Testing the largest local energy for a quartic-plus-sextic potential on the line

(a) A particle on the line has H = −d²/dx² + V with V = x⁶/2 + x⁴ (ħ²/2m = 1). E₀ is its lowest energy. The ground state has no node, so work among even states. By symmetry all formulas are written for x > 0. Let φ > 0 have −φ′/φ = W, where W = 3x³/2 + x/2. Prove or refute the claim E₀ ≤ sup Hφ/φ.
(b) A particle on the line has H = −d²/dx² + V with V = x⁶/2 + x⁴ (ħ²/2m = 1). E₀ is its lowest energy among odd states. Writing ψ = xf(|x|) makes f a radial function in 3 dimensions, with ∇²f = f″ + 2f′/x and weight x². Below, x stands for |x|. Let φ > 0 stand for f and have −φ′/φ = W, where W = 3x³ − x. Prove or refute the claim E₀ ≤ sup Hφ/φ.

Bounds are rounded outwards (lower ones down, upper ones up). Gaps and percentages come from the rounded numbers as printed.

(a) The local energy is U = Hφ/φ = V + W′ − W². Here
  W′ = 9x²/2 + 1/2 and W² = 9x⁶/4 + 3x⁴/2 + x²/4
  U = −7x⁶/4 − x⁴/2 + 17x²/4 + 1/2
  43/16 − U = 7x⁶/4 + x⁴/2 − 17x²/4 + 35/16 = (x² − 4/5)²(7x²/4 + 381/140) + (81/140)(x² − 79/90)² ≥ 0
so sup U ≤ 43/16 < 2.688. As φ = e^(−3x⁴/8 − x²/4) decays, its energy is an average of U, and the claim is true.

The other half of Barta's inequality, E₀ ≥ inf U, holds for any other W too, and needs no decay. With W = bx³ + ax, U = (1/2 − b²)x⁶ + (1 − 2ab)x⁴ + (3b − a²)x² + a, and inf U is largest near a = 1.22 and b = 0.550. For W = 11x³/20 + 49x/40,
  W′ = 33x²/20 + 49/40 and W² = 121x⁶/400 + 539x⁴/400 + 2401x²/1600
  U = 79x⁶/400 − 139x⁴/400 + 239x²/1600 + 49/40
  U − 763/625 = (x² − 9/10)²(79x²/400 + 29/6000) + (19/6000)(x² − 3/10)² ≥ 0
so E₀ ≥ 763/625 > 1.220.

Upper bound. The state ψ = e^(−ax²/2) has ⟨xⁿ⁺²⟩/⟨xⁿ⟩ = (n + 1)/(2a), and kinetic energy a/2. So ⟨H⟩ = a/2 + 15/(16a³) + 3/(4a²), which has a minimum near a = 1.83, and a = 2 gives E₀ ≤ 1 + 15/128 + 3/16 = 167/128 < 1.305.

So 1.220 ≤ E₀ ≤ 1.305, a gap of 6.8% of the zero-point energy. Numerically (uncertified) E₀ ≈ 1.2431. On the same scale the lower bound misses it by 1.9%, and the upper bounds 2.688 and 1.305 by 116% and 5.0%.

(b) The local energy is U = Hφ/φ = V + div W − W², where div W = W′ + 2W/x. Here
  div W = 15x² − 3 and W² = 9x⁶ − 6x⁴ + x²
  U = −17x⁶/2 + 7x⁴ + 14x² − 3
  29/3 − U = 17x⁶/2 − 7x⁴ − 14x² + 38/3 = (17/2)x²(x² − 1)² + 10(x² − 9/8)² + 1/96 ≥ 0
so sup U ≤ 29/3 < 9.667. As φ = e^(x²/2 − 3x⁴/4) decays, its energy is an average of U, and the claim is true.

With W = bx³ + ax, U = (1/2 − b²)x⁶ + (1 − 2ab)x⁴ + (5b − a²)x² + 3a, and inf U is largest near a = 1.50 and b = 0.517. For W = x³/2 + 3x/2,
  div W = 5x²/2 + 9/2 and W² = x⁶/4 + 3x⁴/2 + 9x²/4
  U = x⁶/4 − x⁴/2 + x²/4 + 9/2
  U − 9/2 = x⁶/4 − x⁴/2 + x²/4 = (1/4)x²(x² − 1)² ≥ 0
so E₀ ≥ 9/2 = 4.5.

Upper bound. The state f = e^(−ax²/2) has ⟨xⁿ⁺²⟩/⟨xⁿ⟩ = (n + 3)/(2a), and kinetic energy 3a/2. So ⟨H⟩ = 3a/2 + 105/(16a³) + 15/(4a²), which has a minimum near a = 2.22, and a = 2 gives E₀ ≤ 3 + 105/128 + 15/16 = 609/128 < 4.758.

So 4.500 ≤ E₀ ≤ 4.758, a gap of 5.6% of the height above the bottom of the well. Numerically (uncertified) E₀ ≈ 4.5693. On the same scale the lower bound misses it by 1.5%, and the upper bounds 9.667 and 4.758 by 112% and 4.1%.